The best shape of cluster for the Kondo–Heisenberg model on the anisotropic triangular lattice at n = 1

Spin-½ electrons move on an infinite two-dimensional lattice. Each site i also has a localized spin ½, labelled i′. The bond vectors, in the lattice basis, are of two types:
  α (sides): (1,0), (0,1), with t = 1, J′ = 0.5
  β (one diagonal): (1,1), with t = 0.8, J′ = 0.32
Each site has six bonds.

  H = Σ_bonds [−t T_ij + J′ S_i′·S_j′] + Σ_sites J_K S_i·S_i′,

with T_ij = Σ_σ (c†_iσ c_jσ + h.c.), n_i = n_i↑ + n_i↓ and S_i the spin at i. Here J_K = 2. There is n = 1 electron per site, and e is the ground-state energy per site.

Which of these clusters of four sites gives the highest lower bound on e? Sites are named by position, so 10 is the site at (1,0).
  (a) 00 01 12 23
  (b) 00 11 12 23
  (c) 00 01 12 22
  (d) 01 10 11 22
  (e) 00 01 11 22
  (f) 00 01 02 11
  (g) 00 01 02 12
  (h) 00 01 11 12
  (i) 00 01 10 11

Bounds are rounded outwards (lower ones down, upper ones up), and a tiny safety margin can shift even round values. Gaps come from the printed numbers.

Averaging a ground state over the lattice's symmetries keeps its energy and gives equivalent terms equal means. So if a cluster operator h has the same total coefficient, for each type of term, as one cell of H − μ Σ n_i, then e − μ = ⟨h⟩, which is at least the lowest level λ of h over all sectors of particle number and Sᶻ. Each bound has its own best μ, and a cluster's means refer to a mixture of the lowest states of h with the right density. A cell has two α bonds and one β bond, so with the sites numbered as listed, equal weights are:
cluster | bonds | shape | weight of a bond (α, β) | of a site
(a) | α 12, β 23 34 | path | 2, 1/2 | 1/4
(b) | α 23, β 12 34 | path | 2, 1/2 | 1/4
(c) | α 12 34, β 23 | path | 1, 1 | 1/4
(d) | α 13 23, β 34 | star | 1, 1 | 1/4
(e) | α 12 23, β 13 34 | triangle, one dangling site | 1, 1/2 | 1/4
(f) | α 12 23 24, β 14 | triangle, one dangling site | 2/3, 1 | 1/4
(g) | α 12 23 34, β 24 | triangle, one dangling site | 2/3, 1 | 1/4
(h) | α 12 23 34, β 13 24 | two triangles | 2/3, 1/2 | 1/4
(i) | α 12 13 24 34, β 14 | two triangles | 1/2, 1 | 1/4

Upper bounds come from trial states. Uncorrelated sites, filled at random so as to minimize just the on-site terms, have energy −1.5. A Fermi sea among frozen local spins (hardly any net spin) gives e ≤ −2.0805. Separate strips holding 11/15 of the bonds, in matrix-product states of bond dimension 120, give e ≤ −2.2002. A gap is the distance from a lower bound to −2.2002, relative to the energy −1.5 + 2.2002 = 0.7002 gained over the uncorrelated sites.

Each bound is at its best μ. N lists the particle numbers in one optimal mixture, with uncertified probabilities.
cluster | equal weights | optimized weights | gap | N | seconds
(a) | −5.9226 | −5.1640 | 423% | 4 | 0.5
(b) | −5.6680 | −5.1603 | 423% | 4 | 0.2
(c) | −5.1680 | −5.1603 | 423% | 4 | 0.1
(d) | −4.4026 | −3.9334 | 248% | 2 (0.052), 3 (0.241), 4 (0.414), 5 (0.241), 6 (0.052) | 0.2
(e) | −4.2949 | −3.6636 | 209% | 4 | 0.5
(f) | −4.1228 | −3.5647 | 195% | 3 (0.21), 4 (0.58), 5 (0.21) | 0.3
(g) | −4.0406 | −3.5627 | 195% | 3 (0.21), 4 (0.58), 5 (0.21) | 0.4
(h) | −3.7167 | −3.4039 | 172% | 4 | 0.2
(i) | −3.4319 | −3.2338 | 148% | 4 | 0.2

Cluster (i) is best either way. Here a cluster with more bonds always gives the better optimized bound. Reweighting helps (a) most, by 0.7586.

The weights of (a), at μ = 0, round to
  h = −2 T_12 − 0.8 T_23 + 0.36 S_1·S_1′ + 1.65 S_2·S_2′ − 0.01 S_3·S_3′ + S_1′·S_2′ + 0.32 S_2′·S_3′.
With 0, 1, 2, … electrons the lowest levels are about −0.77, −3.14, −5.163, −5.165, −5.165, −5.165, −5.163, −3.14, −0.77. The proved minimum gives e ≥ −5.1653. A separate certificate, not shown, has less rounded coefficients, and its own minimum over all particle numbers gives −5.1640.

The weights of (h), at μ = 1.22, round to
  h = −1.03(T_12 + T_34)/2 − 0.97 T_23 − 0.8(T_13 + T_24)/2 + 0.04(S_1·S_1′ + S_4·S_4′)/2 + 1.96(S_2·S_2′ + S_3·S_3′)/2 + 0.47(S_1′·S_2′ + S_3′·S_4′)/2 + 0.53 S_2′·S_3′ + 0.32(S_1′·S_3′ + S_2′·S_4′)/2 + 0.06(n_1 + n_4)/2 − 1.28(n_2 + n_3)/2.
The levels are about −0.42, −2.66, −4.599, −4.614, −4.624, −4.49, −4.15, −3.58, −2.86. The proved minimum gives e ≥ −4.6239 + 1.22 = −3.4039.

For (i), at μ = 1, h is the sum over rows of the coefficient times the average of the operators.
operators | equal share | mean at equal shares (uncertified) | optimized coefficient, rounded
S_i·S_i′, total 2:
  S_1·S_1′, S_4·S_4′ | 1/2 | −0.05 | 1.73
  S_2·S_2′, S_3·S_3′ | 1/2 | −0.07 | 0.27
n_i, total −1:
  n_1, n_4 | 1/2 | 0.69 | −0.85
  n_2, n_3 | 1/2 | 1.31 | −0.15
The terms that leave no choice add −2(T_12 + T_13 + T_24 + T_34)/4 − 0.8 T_14 + (S_1′·S_2′ + S_1′·S_3′ + S_2′·S_4′ + S_3′·S_4′)/4 + 0.32 S_1′·S_4′.
The levels are about −0.42, −2.46, −4.08, −4.17, −4.235, −4.232, −3.80, −3.20, −2.42. The proved minimum gives e ≥ −4.2347 + 1 = −3.2347. A separate certificate with less rounded coefficients gives −3.2338. Equal weights let ⟨n_2⟩ exceed ⟨n_1⟩ by 0.62, and the optimum brings both to about 1.00.

The gap 1.0336 of (i) splits among the terms of H by the difference of their uncertified means:
term | coefficient per site | mean in the bound | in the best trial state | part of the gap
T_ij on α bonds | −2 | 0.821 | 0.461 | 0.720
T_ij on β bonds | −0.8 | 0.948 | 0.236 | 0.570
S_i·S_i′ | 2 | −0.256 | −0.485 | −0.458
S_i′·S_j′ on α bonds | 1 | −0.356 | −0.112 | 0.244
S_i′·S_j′ on β bonds | 0.32 | 0.110 | −0.021 | −0.042

Two shapes can share H, each adding its own λ. Pairing (i) with (h) gives −3.2159, and pairing it with (a), (b), (c), (d), (e), (f) or (g) gains nothing at this precision.

Result: −3.2159 ≤ e ≤ −2.2002, a gap of 145%. The lower bound comes from pairing (i) with (h), by a separate certificate that is not shown. The best mean-field energy found, −2.0805, is too high by 0.1197 to 1.1354.

With J_K and J′ set to zero, the optimized bounds become (a) −4.3082, (b) −4.3082, (c) −4.3082, (d) −3.2497, (e) −2.8501, (f) −2.8224, (g) −2.8501, (h) −2.8285 and (i) −2.5613, so the lead is unchanged.